Cutting a 12-site piece of the triangular lattice into fragments: lower bounds in the extended Hubbard model

The sites, with one orbital each, lie on a triangular grid:

   1   2           3
 4   5   6   7   8   9
  10      11      12

The 18 nearest-neighbour bonds are 1–2, 4–5–6–7–8–9, 1–4, 1–5, 2–5, 2–6, 3–8, 3–9, 4–10, 5–10, 6–11, 7–11, 8–12 and 9–12. The Hamiltonian is H = −t Σ hᵢⱼ + U Σ nᵢ↑nᵢ↓ + V Σ (nᵢ − 1)(nⱼ − 1), where hᵢⱼ = Σσ (c†ᵢσ cⱼσ + h.c.) hops along a bond. Here t = 1, U = 12 and V = 1.5 on the bonds, so energies are in units of t.

We bound E₀, the lowest energy of this finite lattice model with 14 electrons, using interacting pieces of at most six sites.

Bounds are rounded outwards (lower ones down, upper ones up, after a tiny safety margin that can shift even round values). Gaps and percentages come from the printed numbers.

From above, the best determinant found, with Sᶻ = 3, gives 17.529 and a Lanczos vector of spin 0 over 627,264 determinants gives E₀ ≤ 16.516, with a hopping energy of −9.43. For a lower bound, put xᵢ = nᵢ − 1 and qᵢ = xᵢ²/2. Since Σxᵢ = 2, the on-site terms equal 12Σqᵢ + 12, and any multiple μ(Σxᵢ − 2) can be subtracted. If H is cut into pieces, E₀ is at least the sum of their lowest eigenvalues, each taken over all electron numbers N and spins S (Anderson's bound).

Start with the bonds. Each term is shared equally among those of the 18 pieces that contain it. Here μ = 6.6, which leaves a constant of 25.2. Like pieces share a row.

piece | how many | N, S | energy ≥
−h₁₂ + 4(q₁ + q₂) − 2.2(x₁ + x₂) + 1.5x₁x₂ | 2 | 3, 1/2 | −1.201
−h₁₅ + 4q₁ + 2.4q₅ − 2.2x₁ − 1.32x₅ + 1.5x₁x₅ | 3 | 2, 0 | −1.403
−h₂₆ + 4q₂ + 3q₆ − 2.2x₂ − 1.65x₆ + 1.5x₂x₆ | 4 | 2, 0 | −1.263
−h₃₈ + 6q₃ + 3q₈ − 3.3x₃ − 1.65x₈ + 1.5x₃x₈ | 3 | 3, 1/2 | −1.228
−h₃₉ + 6q₃ + 4q₉ − 3.3x₃ − 2.2x₉ + 1.5x₃x₉ | 4 | 3, 1/2 | −1.252
−h₅₆ + 2.4q₅ + 3q₆ − 1.32x₅ − 1.65x₆ + 1.5x₅x₆ | 1 | 2, 0 | −1.503
−h₅,₁₀ + 2.4q₅ + 6q₁₀ − 1.32x₅ − 3.3x₁₀ + 1.5x₅x₁₀ | 1 | 2, 0 | −1.316

So E₀ ≥ 25.2 − 2×1.201 − 3×1.403 − 4×1.263 − 3×1.228 − 4×1.252 − 1.503 − 1.316 = 2.026. The pieces' ground states disagree: ⟨q₂⟩ is 0.145 in {2, 6} but 0.250 in {1, 2} (the symmetry-averaged trial state has 0.109). Moving a little of a term to the piece where it contributes the higher energy raises the sum.

The next table tunes the shares, then adds a free-electron piece that spans the whole graph (its minimum is −Σ|one-electron levels|), and then lets overlapping pieces trade terms Sᵢ·Sⱼ, xᵢxⱼ and longer hops that cancel in the sum. Each entry has its own tuned μ. A piece that lies inside a larger one is dropped. A linking piece is a bond that those rings miss, with its neighbours if that makes at most six.

pieces | how many | sites in each | equal | tuned | free piece | trades | gap/hopping energy | seconds
bonds | 18 | 2 | 2.46 | 3.11 | 10.16 | 10.16 | 67% | 1.8
stars (a site and its neighbours) | 4 | 4–6 | 15.19 | 15.95 | 15.95 | 15.96 | 5.9% | 6.2
connected triples | 27 | 3 | 10.13 | 14.10 | 14.10 | 14.17 | 25% | 7.6
triangles with linking pieces | 8 | 2–3 | 13.34 | 13.88 | 13.90 | 13.90 | 28% | 0.6
connected sets of four | 37 | 4 | 11.29 | 15.26 | 15.26 | 15.45 | 11% | 37
fused triangles (joined in pairs where they share a bond) with linking pieces | 6 | 2–4 | 14.32 | 14.89 | 14.89 | 15.00 | 16% | 1.4

For the stars, the three steps remove 57%, 0% and 1% of the equal shares' gap.

Here is a whole certificate on the stars, with the shares from the column “tuned” rounded. Here μ = 4.2, which leaves a constant of 20.4. A piece's slack is its mean in the trial state less its bound.

piece | copies | N, S | energy ≥ | slack
−(h₁₂ + h₁₄ + h₁₅ + h₄₅ + h₄,₁₀ + h₅,₁₀) − 0.95(h₂₅ + h₂₆) − 0.85h₅₆ + 12(q₁ + q₄ + q₁₀) + 11.6q₂ + 11.65q₅ + 3.65q₆ − 4.2(x₁ + x₄ + x₁₀) − 3.95x₂ − 4.1x₅ − x₆ + 1.5(x₁x₂ + x₁x₄ + x₁x₅ + x₄x₅ + x₄x₁₀ + x₅x₁₀) + 1.35x₂x₅ + 0.6x₂x₆ + 1.25x₅x₆ | 1 | 6, 0 | −2.076 | 0.141
−0.05(h₂₅ + h₂₆) − 0.15h₅₆ − 0.35h₆₇ − 0.4(h₆,₁₁ + h₇,₁₁) + 0.4q₂ + 0.35q₅ + 4.15q₆ + 1.95q₇ + 4.5q₁₁ − 0.25x₂ − 0.1x₅ − 1.6x₆ − 0.65x₇ − 1.55x₁₁ + 0.15x₂x₅ + 0.9x₂x₆ + 0.25x₅x₆ + 0.45x₆x₇ + 0.75x₆x₁₁ − 0.4x₇x₁₁ | 1 | 5, 1/2 | −0.428 | 0.136
−(h₃₈ + h₃₉ + h₈₉ + h₈,₁₂ + h₉,₁₂) − 0.6h₇₈ + 12(q₃ + q₉ + q₁₂) + 2.05q₇ + 11.05q₈ − 4.2(x₃ + x₉ + x₁₂) − 0.6x₇ − 3.9x₈ + 1.5(x₃x₈ + x₃x₉ + x₈x₉ + x₈x₁₂ + x₉x₁₂) + 1.3x₇x₈ | 1 | 5, 1/2 | −1.308 | 0.126
−0.65h₆₇ − 0.6(h₆,₁₁ + h₇,₁₁) − 0.4h₇₈ + 4.2q₆ + 8q₇ + 0.95q₈ + 7.5q₁₁ − 1.6x₆ − 2.95x₇ − 0.3x₈ − 2.65x₁₁ + 1.05x₆x₇ + 0.75x₆x₁₁ + 0.2x₇x₈ + 1.9x₇x₁₁ | 1 | 4, 0 | −0.674 | 0.199

So E₀ ≥ 20.4 − 2.076 − 0.428 − 1.308 − 0.674 = 15.914. The slacks add up to 0.602, which is this certificate's gap, and 33% of that lies in the piece on {6, 7, 8, 11}. The best entry in the table of all the cuts gives 15.96 ≤ E₀ ≤ 16.516.